Boundary terms in a cluster bound for the Kondo–Hubbard model on a chain with four-rings and three sites per cell at n = 2/3

Spin-½ electrons move on an infinite one-dimensional lattice with sites A, B and C in each cell. Each site i also has a localized spin ½, labelled i′. Each cell's bonds, with the far end's cell offset in brackets, are of three types:
  α: A–B, A–C
  β: A–A(1)
  γ: B–C(1)
Coordination numbers are 4 for A, and 2 for B and C.

  H = −Σ_bonds t T_ij + Σ_sites [U d_i + J_K S_i·S_i′],

with T_ij = Σ_σ (c†_iσ c_jσ + h.c.), n_i = n_i↑ + n_i↓, d_i = n_i↑ n_i↓ and S_i the spin at i. Here t = 1, U = 1 and J_K = 6. There are n = 2/3 electrons per site, or 2 per cell, and e is the ground-state energy per site.

Take the clusters I = A0 B0 C1 and II = A0 B0 A1, with sites numbered 1 to 3 in that order. Sites are named by position, so B1 is site B of cell 1. Which equalities between the means of equivalent operators raise their lower bound on e most, starting from equal weights?

Bounds are rounded outwards (lower ones down, upper ones up). Gaps and percentages come from the printed numbers.

Averaging a ground state over the lattice's symmetries keeps its energy and gives equivalent terms equal means. The equivalent sites are B ~ C. So if a cluster operator h has the same total coefficient, for each type of term, as one cell of H − μ Σ n_i, then 3e − 2μ = ⟨h⟩, which is at least the lowest level λ of h over all sectors of particle number and Sᶻ. Each bound has its own best μ, and a cluster's means refer to a mixture of the lowest states of h with the right density. Cluster I has the bonds α 12, γ 23. Cluster II has the bonds α 12, β 13. Equal weights on all their symmetric copies give
  h on I = −(T_12 + T_23) + 2 S_1·S_1′ + (1/3) d_1 + 4(S_2·S_2′ + S_3·S_3′) + (2/3)(d_2 + d_3) − μ[(1/3) n_1 + (2/3)(n_2 + n_3)],
  h on II = −(T_12 + T_13) + 2(S_1·S_1′ + S_3·S_3′) + (1/3)(d_1 + d_3) + 4 S_2·S_2′ + (2/3) d_2 − μ[(1/3)(n_1 + n_3) + (2/3) n_2],
and, adding the two λ, e ≥ −3.7279 at μ ≈ −4.51. The largest sector has 56 states. Some of the means that should agree are (uncertified)
  S_1·S_1′ in I −0.523, S_1·S_1′ in II −0.256, S_3·S_3′ in II −0.533;
  d_1 in I 0.007, d_1 in II 0.024, d_3 in II 0.008;
  S_2·S_2′ in I −0.348, S_3·S_3′ in I −0.556, S_2·S_2′ in II −0.543;
  T_12 in I 0.671, T_12 in II 0.735;
  n_1 in I 0.735, n_1 in II 0.522, n_3 in II 0.744;
  n_2 in I 0.512, n_3 in I 0.753, n_2 in II 0.735.

Upper bounds come from trial states. Uncorrelated sites, filled at random so as to minimize just the on-site terms, have energy −3. A Fermi sea among frozen local spins (hardly any net spin) gives e ≤ −1.6815. Matrix-product states of bond dimension 16, 40 and 100 give e ≤ −3.4225, −3.4295 and −3.4304. A gap is the distance from a lower bound to −3.4304, relative to the energy −3 + 3.4304 = 0.4304 gained over the uncorrelated sites.

If operators F and G are equivalent in the lattice, a multiple of F − G may be added to h, and the best one forces ⟨F⟩ = ⟨G⟩. We write X_ij = Σ_σ (c†_iσ c_jσ + h.c.) n_i,−σ, Y_ij = Σ_σ (c†_iσ c_jσ + h.c.)(n_i,−σ − n_j,−σ)² and S_ij = ½ c†_i σ c_j + h.c. (σ being the Pauli matrices). For the five types of operator whose means disagree most, among simple ones on up to three orbitals, imposing just the most violated relation gives
  S_1·S_1′ in II − S_3·S_3′ in II, with mean 0.277: e ≥ −3.7127;
  n_3 in I − n_2 in I, with mean 0.241: e ≥ −3.7195;
  n_3 in II − n_1 in II, with mean 0.222: e ≥ −3.7207;
  S_2·S_2′ in I − S_3·S_3′ in I, with mean 0.208: e ≥ −3.7177;
  S_1′·S_13 in II − S_3′·S_13 in II, with mean 0.198: e ≥ −3.7218.
Each step below makes such trials and keeps the best, reoptimizing all coefficients. An arrow is a translation, and ~ another symmetry.
step | F | G | their sites | ⟨F⟩, ⟨G⟩ before | both after | lower bound | its rise as a share of the starting gap
1 | S_1·S_1′ in II | S_3·S_3′ in II | A0 → A1 | −0.256, −0.533 | −0.371 | −3.7127 | 5.1%
2 | S_2·S_2′ in I | S_2·S_2′ in II | B0 → B0 | −0.347, −0.575 | −0.470 | −3.6929 | 6.7%
3 | n_1 in II | n_1 in I | A0 → A0 | 0.667, 0.540 | 0.650 | −3.6866 | 2.1%
4 | S_3·S_3′ in II | S_1·S_1′ in I | A1 → A0 | −0.395, −0.452 | −0.411 | −3.6807 | 2.0%
5 | S_2′·S_12 in II | S_2′·S_12 in I | B0 A0 → B0 A0 | −0.321, −0.426 | −0.364 | −3.6711 | 3.2%
6 | T_12 in I | T_12 in II | A0 B0 → A0 B0 | 0.718, 0.617 | 0.650 | −3.6656 | 1.8%
7 | S_3′·S_13 in II | S_1′·S_13 in II | A1 A0 ~ A0 A1 | −0.250, −0.371 | −0.307 | −3.6611 | 1.5%
8 | n_1 in I | n_3 in II | A0 → A1 | 0.659, 0.600 | 0.649 | −3.6442 | 5.7%
9 | n_2 in I | n_2 in II | B0 → B0 | 0.684, 0.664 | 0.674 | −3.6373 | 2.3%
10 | S_3′·S_23 in I | S_2′·S_23 in I | C1 B0 ~ B0 C1 | −0.225, −0.313 | −0.258 | −3.6343 | 1.0%
11 | Y_12 in I | Y_12 in II | A0 B0 → A0 B0 | 0.134, 0.073 | 0.085 | −3.6321 | 0.7%
12 | S_2·S_2′ in II | S_3·S_3′ in I | B0 ~ C1 | −0.479, −0.518 | −0.491 | −3.6313 | 0.3%
13 | n_3 S_1·S_1′ in I | n_2 S_3·S_3′ in II | C1 A0 ~ B0 A1 | −0.208, −0.236 | −0.226 | −3.6294 | 0.6%
14 | X_23 in II | X_31 in I | B0 A1 ~ C1 A0 | 0.046, 0.022 | 0.025 | −3.6290 | 0.1%
15 | n_2 in I | n_3 in I | B0 ~ C1 | 0.672, 0.656 | 0.666 | −3.6211 | 2.7%

At step 8 the largest mismatch, 0.091 between T_23 in II and T_13 in I, would have gained 0.0004, against 0.0169 for the one kept. Steps 5, 7, 10, 11, 13 and 14 bring in operators that h did not contain. Rounded to three decimals, the final certificate, at μ = −3.944, adds to h
  4.135(S_1·S_1′ in II − S_3·S_3′ in II) + 7.289(S_2·S_2′ in I − S_2·S_2′ in II) + 2.501(n_1 in II − n_1 in I) + 2.146(S_3·S_3′ in II − S_1·S_1′ in I) + 1.186(S_2′·S_12 in II − S_2′·S_12 in I) − 0.327(T_12 in I − T_12 in II) + 0.556(S_3′·S_13 in II − S_1′·S_13 in II) + 1.256(n_1 in I − n_3 in II) + 2.754(n_2 in I − n_2 in II) + 0.631(S_3′·S_23 in I − S_2′·S_23 in I) + 0.248(Y_12 in I − Y_12 in II) + 3.411(S_2·S_2′ in II − S_3·S_3′ in I) + 0.405(n_3 S_1·S_1′ in I − n_2 S_3·S_3′ in II) + 0.012(X_23 in II − X_31 in I) + 2.261(n_2 in I − n_3 in I).
With 0, 1, 2, … electrons the lowest levels are about 0.00, −1.267, −1.267, −1.267, −0.83, 0.62, 17.83 on I; 0.00, −1.65, −1.708, −1.708, −1.27, −0.24, 8.83 on II. The proved minima give e ≥ [−1.2673 − 1.7085 − 3.944 × 2]/3 ≥ −3.6213. A separate certificate, not shown, has less rounded coefficients, and its own minima over all particle numbers give −3.6211.

Optimizing the weights of H's terms imposes 13 relations and gives −3.6756. Whole families (on any orbitals, primed or not), with P_ij = c†_i↑ c†_i↓ c_j↓ c_j↑ + h.c., add to that:
family | more relations | lower bound | share of that gap closed
+ S_k·S_ij | 6 | −3.6208 | 22%
+ n_k S_i·S_j | 18 | −3.6462 | 12%
+ S_i·S_j | 10 | −3.6503 | 10%
+ X_ij | 6 | −3.6533 | 9.1%
+ d_k S_i·S_j | 18 | −3.6541 | 8.8%
+ n_i n_j | 2 | −3.6717 | 1.6%
+ Y_ij | 2 | −3.6730 | 1.1%
+ T_ij | 1 | −3.6737 | 0.8%
+ P_ij | 2 | −3.6744 | 0.5%
+ the families on up to two orbitals together | 31 | −3.6254 | 20%
+ the families on up to three orbitals together | 73 | −3.6148 | 25%
The first eight families' largest mismatches at the optimized weights are S_3′·S_13 in II −0.250 against S_1′·S_13 in II −0.389; n_3 S_1·S_1′ in I −0.197 against n_2 S_3·S_3′ in II −0.230; S_1·S_3′ in II −0.049 against S_1′·S_3 in II −0.101; X_21 in II 0.055 against X_21 in I 0.019; d_1 S_1′·S_3′ in II 0.002 against d_3 S_1′·S_3′ in II −0.006; n_2 n_3 in II 0.345 against n_1 n_3 in I 0.306; Y_12 in II 0.128 against Y_12 in I 0.100; T_23 in II −0.146 against T_13 in I −0.286.
The families n_i d_j and d_i d_j, with eight relations in all, gain next to nothing alone and have no row. The last row took 5 s from a warm start, and the 15 chosen relations reach 94% of its gain over their starting point.

The gap 0.1844 of the best bound splits among the terms of H by the difference of their uncertified means:
term | coefficient per site | mean in the bound | in the best trial state | part of the gap
S_i·S_i′ on A | 2 | −0.4532 | −0.4760 | −0.046
d_i on A | 1/3 | 0.0101 | 0.0056 | −0.002
S_i·S_i′ on B and C | 4 | −0.4860 | −0.4894 | −0.014
d_i on B and C | 2/3 | 0.0034 | 0.0030 | −0.0003
T_ij on α bonds | −2/3 | 0.5767 | 0.3879 | 0.126
T_ij on β bonds | −1/3 | 0.6466 | 0.3239 | 0.108
T_ij on γ bonds | −1/3 | 0.5095 | 0.4741 | 0.012

Result: −3.6148 ≤ e ≤ −3.4304, a gap of 43%. The lower bound comes from adding the families on up to three orbitals together, by a separate certificate that is not shown.